Ground-state phase diagram of the 3-state Potts model on the layered tetragonal lattice

The infinite layered tetragonal lattice consists of the integer points (x, y, z), with metric R² = 2x² + 2y² + 3z². Each site has one of 3 colours s, and H = Σ J δ(sᵢ, sⱼ), counting each pair once, with couplings labelled by symmetry class.

class | R² | example | pairs per site
1 | 2 | (0,0,0) to (1,0,0) | 2
2 | 3 | (0,0,0) to (0,0,1) | 1
5 | 7 | (0,0,0) to (1,1,1) | 4

Bound the ground-state energy per site, E₀, for all real J₁, J₂ and J₅.

With spatial averages P = ⟨δ(sᵢ, sⱼ)⟩, the energy per site is E = 2J₁P₁ + J₂P₂ + 4J₅P₅. An inequality that holds in every state of a small cluster can be averaged over all the cluster's symmetry images. That makes it a linear constraint on these moments in any configuration, periodic or not. Below, a, b, c, … are the values on a cluster's sites, in order, and brackets give the classes of their pairs.

On the tetrahedron a (1,1,0), b (1,0,0), c (0,0,0), d (0,0,1) [ab, bc in class 1; cd in 2; da in 5], one of a = b, b = c, c = d, d ≠ a must fail. Their failure rates obey 2(1 − P₁) + (1 − P₂) + (P₅) ≥ 1, or L₁ = 2 − 2P₁ − P₂ + P₅ ≥ 0.
On the tetrahedron a (0,0,0), b (1,0,0), c (1,1,0), d (0,0,1) [ab, bc in 1; da in 2; cd in 5], one of a = b, b = c, c = d, d ≠ a must fail. Their failure rates obey 2(1 − P₁) + (1 − P₅) + (P₂) ≥ 1, or L₂ = 2 − 2P₁ + P₂ − P₅ ≥ 0.
On a (0,0,0), b (1,0,0), c (0,1,0), d (1,1,0), e (0,0,1), f (1,0,1), with [ab] for δ(a, b), add these lines, whose means follow the arrows:
  3([ab] + [cd]) + 2([ac] + [bd] + [ef]) → 12P₁
  −2([ae] + [bf]) → −4P₂
  3([cf] + [de]) → 6P₅
  [ce] + [df] − ([af] + [be]) → 0, in a further class 4, with R² = 5
Over 3⁶ states the least sum is −1, so L₃ = 1 + 12P₁ − 4P₂ + 6P₅ ≥ 0.
On the sites of L₃, add:
  3([ab] + [cd]) + 2([ac] + [bd] + [ef]) → 12P₁
  3([ae] + [bf]) → 6P₂
  −2([cf] + [de]) → −4P₅
  [af] + [be] − ([ce] + [df]) → 0, in class 4
Over 3⁶ states the least sum is −1, so L₄ = 1 + 12P₁ + 6P₂ − 4P₅ ≥ 0.

These, with the obvious P₁ ≥ 0, P₂ ≥ 0, 1 − P₂ ≥ 0, P₅ ≥ 0 and 1 − P₅ ≥ 0, enclose a polytope with 12 vertices. As E is linear, its least value at a vertex bounds E₀ from below.

vertex | k with Lₖ = 0 | P₁ | P₂ | P₅ | E
I | 1, 2 | 1 | 1 | 1 | 2J₁ + J₂ + 4J₅
II | 1, 2 | 1 | 0 | 0 | 2J₁
III | 1 | 1/2 | 1 | 0 | J₁ + J₂
IV | 2 | 1/2 | 0 | 1 | J₁ + 4J₅
V | – | 0 | 1 | 1 | J₂ + 4J₅
VI | – | 0 | 0 | 0 | 0
VII | 3 | 0 | 1 | 1/2 | J₂ + 2J₅
VIII | 4 | 0 | 0 | 1/4 | J₅
IX | 3 | 1/4 | 1 | 0 | (J₁ + 2J₂)/2
X | 4 | 1/4 | 0 | 1 | (J₁ + 8J₅)/2
XI | 4 | 0 | 1/2 | 1 | (J₂ + 8J₅)/2
XII | 3 | 0 | 1/4 | 0 | J₂/4

Periodic structures realize these:
I: colour 1 everywhere.
II: colour 1 where z ≡ 0 mod 2; otherwise colour 2 (2-site cell).
III: colour 1 where y ≡ 0 mod 2; otherwise colour 2 (2-site cell).
IV: colour 1 where y + z ≡ 0 mod 2; otherwise colour 2 (2-site cell).
V: colour 1 where x + y ≡ 0 mod 2; otherwise colour 2 (2-site cell).
VI: colour 1 where x + y + z ≡ 0 mod 2; otherwise colour 2 (2-site cell).
VII: colour 1 where x − y ≡ 0 mod 3; colour 2 for 1; otherwise colour 3 (3-site cell).
VIII: colour 1 where x + y − z ≡ 0 mod 3; colour 2 for 1; otherwise colour 3 (3-site cell).
IX: colour 1 at (0,0,0); colour 2 at (1,0,0); otherwise colour 3, with periods (0,0,1), (2,0,0), (0,2,0) (4-site cell).
X: colour 1 at (0,0,0); colour 2 at (0,1,0); otherwise colour 3, with periods (1,1,1), (1,−1,1), (−1,1,1) (4-site cell).
XI: colour 1 at (0,0,0); colour 2 at (0,0,1); otherwise colour 3, with periods (1,1,1), (1,−1,1), (−1,1,1) (4-site cell).
XII: colour 1 at (0,0,0), (0,0,1); colour 2 at (1,0,0), (0,1,0), (1,1,1); otherwise colour 3, with periods (2,0,0), (0,2,0), (0,0,2) (8-site cell).

As all 12 are realized, the bound is always exact. A realized vertex is a ground state wherever no adjacent vertex (in brackets) is lower, for example:
VI: J₁ ≥ 0 (II), J₅ ≥ 0 (VIII), J₂ ≥ 0 (XII).
VII: J₅ ≥ 0 (V), J₁ ≥ 4J₅ (IX), 3J₂ + 8J₅ ≤ 0 (XII).
VIII: J₅ ≤ 0 (VI), J₁ + 6J₅ ≥ 0 (X), J₂ + 6J₅ ≥ 0 (XI).
IX: J₁ ≥ 0 (III), 4J₅ ≥ J₁ (VII), 2J₁ + 3J₂ ≤ 0 (XII).
X: J₁ ≥ 0 (IV), J₁ + 6J₅ ≤ 0 (VIII), J₂ ≥ J₁ (XI).
XI: J₂ ≥ 0 (V), J₂ + 6J₅ ≤ 0 (VIII), J₁ ≥ J₂ (X).
XII: J₂ ≤ 0 (VI), 3J₂ + 8J₅ ≥ 0 (VII), 2J₁ + 3J₂ ≥ 0 (IX).

The last table starts from the box in which each moment has its own range, and admits the Lₖ by cluster size. It counts the region's vertices and those that a structure realizes. The searches whose results were kept took 0.1 s, with candidate clusters and inequalities already listed.

inequalities | vertices | realized | relative volume
none | 8 | 4 | 1.25
up to 4 sites | 8 | 6 | 1.04
up to 6 sites | 12 | 12 | 1.00